Masses 1, 2, 4 and 5 with charges 3, 1, 2 and 2 in a 2D trap, at coupling 0.2

In the 2D continuum (ħ = 1), with no exchange symmetry imposed,
H = p₁²/2 + p₂²/4 + p₃²/8 + p₄²/10 + 3r₁²/2 + r₂²/2 + r₃² + r₄² + 0.6/r₁₂ + 1.2/r₁₃ + 1.2/r₁₄ + 0.4/r₂₃ + 0.4/r₂₄ + 0.8/r₃₄.
Bound the lowest energy E.

Final and intermediate bounds are rounded outwards (lower ones down, upper ones up), with their coefficients rounded in the safe direction. Gaps come from the printed bounds.

1. No repulsion. Dropping the positive repulsion leaves independent oscillators, so E ≥ (√3 + √2/2 + √2/2 + √10/5) ≥ 3.778.

2. Tangents. By convexity in r², g/r ≥ 3g/(2d) − gr²/(2d³):
d = 1.4: 0.6/r₁₂ ≥ 0.6428 − 0.219r₁₂²/2
d = 1.3: 1.2/r₁₃ ≥ 1.3846 − 0.547r₁₃²/2
d = 1.3: 1.2/r₁₄ ≥ 1.3846 − 0.547r₁₄²/2
d = 1.4: 0.4/r₂₃ ≥ 0.4285 − 0.146r₂₃²/2
d = 1.3: 0.4/r₂₄ ≥ 0.4615 − 0.183r₂₄²/2
d = 1.2: 0.8/r₃₄ ≥ 1 − 0.463r₃₄²/2
The potential is then at least 5.302 + Σ Kᵢⱼrᵢ·rⱼ/2, with K = [1.687, 0.219, 0.547, 0.547; 0.219, 0.452, 0.146, 0.183; 0.547, 0.146, 0.844, 0.463; 0.547, 0.183, 0.463, 0.807].

3. A sum of squares. For symmetric B and the mass matrix M, Σ ‖(∇ⱼ + (Br)ⱼ)ψ‖²/(2mⱼ) ≥ 0 says that the kinetic energy plus r·BM⁻¹Br/2 is at least Σ Bᵢᵢ/mᵢ. B = [1.27, 0.12, 0.3, 0.31; 0.12, 0.91, 0.11, 0.17; 0.3, 0.11, 1.66, 0.47; 0.31, 0.17, 0.47, 1.77] leaves
K − BM⁻¹B = [0.02518, −0.00679, 0.00576, −0.00189; −0.00679, 0.014745, −0.00168, −0.004655; 0.00576, −0.00168, 0.01487, −0.00078; −0.00189, −0.004655, −0.00078, 0.014645],
which is diagonally dominant, hence nonnegative. Dropping it, E ≥ 5.302 + (1.27 + 0.91/2 + 1.66/4 + 1.77/5) = 7.796.

4. A Gaussian trial state. In exp(−r·Cr/20), ⟨pᵢ²⟩ = Cᵢᵢ/10, and each Cartesian component has the covariance 5C⁻¹. A component of rᵢⱼ has the variance σ² = 5(C⁻¹ᵢᵢ + C⁻¹ⱼⱼ − 2C⁻¹ᵢⱼ), and ⟨1/rᵢⱼ⟩ = √(π/2)/σ. Take C = [12, 1, 4, 4; 1, 8, 2, 2; 4, 2, 14, 5; 4, 2, 5, 15], whose leading minors are 12, 95, 1170, 14535, with C⁻¹ = [1404, −33, −300, −270; −33, 1916, −200, −180; −300, −200, 1265, −315; −270, −180, −315, 1170]/14535.
Kinetic energy: 0.05(12 + 8/2 + 14/4 + 15/5) = 1.125
Trap: 5(3·1404 + 1916 + 2·1265 + 2·1170)/14535 ≤ 3.7833
Repulsion: √(1453.5π)·(0.6/√3386 + 1.2/√3269 + 1.2/√3114 + 0.4/√3581 + 0.4/√3446 + 0.8/√3065) ≤ 5.4568
So E ≤ 1.125 + 3.7833 + 5.4568 ≤ 10.366.

Result: 7.796 ≤ E ≤ 10.366. The gap is 39.0% of the trial energy's rise above step 1, 6.588.

Second case. With no exchange symmetry imposed,
H = p₁²/2 + p₂²/4 + p₃²/8 + p₄²/10 + 3r₁²/2 + r₂²/2 + r₃² + r₄² + 1.5/r₁₂ + 3/r₁₃ + 3/r₁₄ + 1/r₂₃ + 1/r₂₄ + 2/r₃₄.

1. No repulsion. Dropping the positive repulsion leaves independent oscillators, so E ≥ (√3 + √2/2 + √2/2 + √10/5) ≥ 3.77.

2. Tangents. By convexity in r², g/r ≥ 3g/(2d) − gr²/(2d³):
d = 1.7: 1.5/r₁₂ ≥ 1.323 − 0.306r₁₂²/2
d = 1.6: 3/r₁₃ ≥ 2.812 − 0.733r₁₃²/2
d = 1.63: 3/r₁₄ ≥ 2.760 − 0.693r₁₄²/2
d = 1.7: 1/r₂₃ ≥ 0.882 − 0.204r₂₃²/2
d = 1.7: 1/r₂₄ ≥ 0.882 − 0.204r₂₄²/2
d = 1.6: 2/r₃₄ ≥ 1.875 − 0.489r₃₄²/2
The potential is then at least 10.534 + Σ Kᵢⱼrᵢ·rⱼ/2, with K = [1.268, 0.306, 0.733, 0.693; 0.306, 0.286, 0.204, 0.204; 0.733, 0.204, 0.574, 0.489; 0.693, 0.204, 0.489, 0.614].

3. A sum of squares. B = [1.06, 0.19, 0.52, 0.47; 0.19, 0.67, 0.15, 0.16; 0.52, 0.15, 0.98, 0.47; 0.47, 0.16, 0.47, 1.25] leaves
K − BM⁻¹B = [0.01457, 0.00641, −0.00403, 0.001; 0.00641, 0.014705, 0.00316, 0.003475; −0.00403, 0.00316, 0.00807, −0.00005; 0.001, 0.003475, −0.00005, 0.012575],
which is diagonally dominant, hence nonnegative. Dropping it, E ≥ 10.534 + (1.06 + 0.67/2 + 0.98/4 + 1.25/5) ≥ 12.42.

4. A Gaussian trial state. Take C = [10, 2, 5, 5; 2, 5, 2, 2; 5, 2, 10, 5; 5, 2, 5, 10], whose leading minors are 10, 46, 335, 2200, with C⁻¹ = [335, −50, −105, −105; −50, 500, −50, −50; −105, −50, 335, −105; −105, −50, −105, 335]/2200.
Kinetic energy: 0.05(10 + 5/2 + 10/4 + 10/5) = 0.85
Trap: 5(3·335 + 500 + 2·335 + 2·335)/2200 ≤ 6.466
Repulsion: √(220π)·(1.5/√935 + 3/√880 + 3/√880 + 1/√935 + 1/√935 + 2/√880) ≤ 10.099
So E ≤ 0.85 + 6.466 + 10.099 ≤ 17.42.

Result: 12.42 ≤ E ≤ 17.42. The gap is 36.6% of the trial energy's rise above step 1, 13.65.